Weighted clusters for the transverse-field Ising ferromagnet on a partly bond-decorated ruby lattice, J = (−1, −0.5), h = 2

Spins 1/2 with Pauli matrices X, Y, Z sit on the infinite ruby lattice with an extra site on each bond of one kind. Its 2D cell has twelve sites (A1 to A6, B1 to B6), and A6(0,1) is A6 shifted by (0,1) cells. Each cell's 18 bonds form two symmetry classes:
class 1, J₁ = −1: A1–B1, A1–B2, A2–B3, A2–B4, A3–B2, A3–B6, A4–B4, A4–B5, A5–B1, A5–B6, A6–B3, A6–B5 (making hexagons)
class 2, J₂ = −0.5: A1–A2, A1–A6(0,1), A2–A3(−1,0), A3–A4(0,1), A4–A5, A5–A6(1,0) (original bonds, making hexagons)
H = Σ J ZᵢZⱼ − h Σ Xᵢ counts each bond once, with h = 2. Bound the ground-state energy per site, e.

Bounds are rounded outwards (lower ones down, upper ones up). Gaps and percentages come from the printed numbers.

Let z₁, z₂ be the means of ⟨ZZ⟩ over each class and x(A), x(B) those of ⟨X⟩ over each letter's sites. Then e = −z₁ − 0.25 z₂ − x(A) − x(B). A site's X term anticommutes with its half of its bonds, of norm 1.5 at an A site and 1 at a B site. Their squares add, so e ≥ −(1/2)√(2² + 1.5²) − (1/2)√(2² + 1²) ≥ −2.3681.

Any state bounds e from above. These repeat a unit along the given cell vectors, perhaps with commuting or disjoint gates on top, so that interval arithmetic can evaluate them on the infinite lattice.
optimized unit | repeated by | e ≤
twelve unentangled spins | (1,0) (0,1) | −2.0583
twelve spins with 18 commuting gates exp(−iθSᶻSᶻ), one a bond, in local axes | (1,0) (0,1) | −2.1311
one 12-site cluster | (1,0) (0,1) | −2.1345
two 12-site clusters joined by four 4-site gates | (1,0) (1,−2) | −2.1439

For Anderson's cluster bound, spread one cell's total couplings, −12 for z₁, −3 for z₂, −12 for x(A) and −12 for x(B), over the matching terms in a cluster, to make an operator W. Averaged over its symmetry copies, ⟨W⟩ = 12e in the ground state, so e ≥ λ/12 for its lowest eigenvalue λ. The weights can be tuned, and other terms added with weights that cancel over equivalent places, since neither changes that average. These are six of 48 clusters tried with tuned weights, each the best trade-off of bound and simplicity in its size range, except II, picked as a weaker contrast:
I, a class-1 bond with three of its four neighbours: A1, B1, B2, A5, A2
II, a hexagon: A1, A2, B4, A4, A5, B1
III, A1 with its four neighbours and two further sites: A1, B1, B2, A2, A6(0,1), A3, A5
IV, A1 with its four neighbours and four further sites: A1, B1, B2, A2, A6(0,1), A3, A5, B4, B5(0,1)
V, B1 with its two neighbours and eight further sites: B1, A1, A5, B2, B6, A3, A2, A4, B4, A6(1,0), A6(0,1)
VI, B1 with its two neighbours and ten further sites: B1, A1, A5, B2, B6, A3, A2, A4, B4, A6(1,0), A6(0,1), B3, B5

The table has certified lower bounds on e, with the number of free weights in brackets. The gap is from a row's best bound to the best trial state's energy, relative to that energy's magnitude, 2.1439.
cluster | sites | bonds by class | equal weights | tuned weights | added pair terms | added three-site terms | gap | seconds
I | 5 | 3+1 | −2.2547 | −2.1939 (5) | −2.1916 (9) | −2.1916 (13) | 2.2% | 0.1
II | 6 | 4+2 | −2.2087 | none free | none free | none free | 3.0% | <0.1
III | 7 | 4+2 | −2.2320 | −2.1707 (3) | −2.1694 (8) | −2.1694 (19) | 1.2% | 0.3
IV | 9 | 6+2 | −2.2342 | −2.1672 (5) | −2.1625 (18) | −2.1624 (66) | 0.86% | 2
V | 11 | 8+4 | −2.2013 | −2.1614 (9) | −2.1569 (47) | not run | 0.61% | 4
VI | 13 | 10+4 | −2.2032 | −2.1586 (11) | −2.1554 (69) | not run | 0.54% | 43
On VI, tuned weights close 75% of the gap from −2.2032 and added pair terms 5.4%. The 5 sites of I beat the 6 of II by 0.0171.

Number the sites of V from 1 to 11. Each row's terms share its weight evenly.
for | terms | equal weight | mean in a ground state of that W | tuned weight
z₁ | 1–2, 1–3 | −3 | 0.396 | −5.9
z₁ | 2–4, 3–5 | −3 | 0.387 | −4
z₁ | 4–6, 5–6 | −3 | 0.377 | −1.8
z₁ | 7–9, 8–9 | −3 | 0.353 | −0.3
z₂ | 2–7, 3–8 | −1.5 | 0.299 | −1.6
z₂ | 2–11, 3–10 | −1.5 | 0.252 | −1.4
x(A) | 2, 3 | −24/7 | 0.794 | −10
x(A) | 6 | −12/7 | 0.853 | −0.8
x(A) | 7, 8 | −24/7 | 0.894 | −0.9
x(A) | 10, 11 | −24/7 | 0.966 | −0.3
x(B) | 1 | −3 | 0.865 | −6.1
x(B) | 4, 5 | −6 | 0.872 | −5.7
x(B) | 9 | −3 | 0.887 | −0.2
Equal weights let x(A) be 0.794 on site 2 but 0.966 on the equivalent site 10. Tuning gives these two terms the weights −5.0 and −0.15, and both means become 0.877 in a mixture of the tuned W's lowest states. With these rounded weights, interval Cholesky factorization proves W ≥ −25.9368, so e ≥ −2.1614.

That optimum still tells apart operators that the lattice makes equivalent. Added terms equalize the set below, the best of up to four tried, using two of the 38 further free weights.
added terms | mean beforehand | weight
Z₁Z₇, Z₁Z₈ | 0.162 | −0.1
Z₂Z₉, Z₃Z₉ | 0.137 | −0.3
Z₅Z₁₀, Z₄Z₁₁ | 0.204 | 0.4
The 13 earlier weights are now −6.4, −3.8, −1.3, −0.5, −1.4, −1.6, −10.4, −0.5, −0.9, −0.2, −7, −4.2, −0.8. With this rounding, W ≥ −25.9243, so e ≥ −2.1604, a gain of 0.001. The table's −2.1569 comes from a separate certificate, with all 47 free weights tuned to seven decimals.

The best lower bound is the table's entry for VI with added pair terms, whose certificate isn't printed. So −2.1554 ≤ e ≤ −2.1439, which is 0.0856 to 0.0971 below the unentangled state's −2.0583. Quantum Monte Carlo on 768 sites at temperature 1/10 gives an uncertified −2.1478 ± 0.0004.
uncertified mean | optimum of cluster VI | best trial state | difference × coefficient in e
z₁ | 0.3030 | 0.2668 | 0.0362
z₂ | 0.2329 | 0.1249 | 0.0270
x(A) | 0.8825 | 0.9157 | −0.0332
x(B) | 0.9116 | 0.9302 | −0.0186
The last column adds up to 0.0114, which differs from cluster VI's gap of 0.0115 owing to rounding.

Retuning cluster V, without added terms, at other values of h gives these bounds, beside its uncertified means:
h | e ≥ | z₁ | z₂ | x(A) | x(B)
0.5 | −1.3023 | 0.95 | 0.97 | 0.17 | 0.25
1 | −1.4625 | 0.81 | 0.86 | 0.38 | 0.49
1.5 | −1.7496 | 0.53 | 0.54 | 0.68 | 0.76
2.5 | −2.6221 | 0.22 | 0.17 | 0.94 | 0.95
3 | −3.0992 | 0.18 | 0.12 | 0.96 | 0.97
4 | −4.0727 | 0.13 | 0.08 | 0.98 | 0.98
Used as a trial state at another h, the original ground state has energy e + (−0.5 x(A) − 0.5 x(B))(h − 2), which can't be below that row's bound. Since e ≤ −2.1439, h = 3 gives 0.5 x(A) + 0.5 x(B) ≤ (−3.0992 + 2.1439)/(−1) ≤ 0.956 and h = 1.5 gives 0.5 x(A) + 0.5 x(B) ≥ (−1.7496 + 2.1439)/0.5 ≥ 0.788.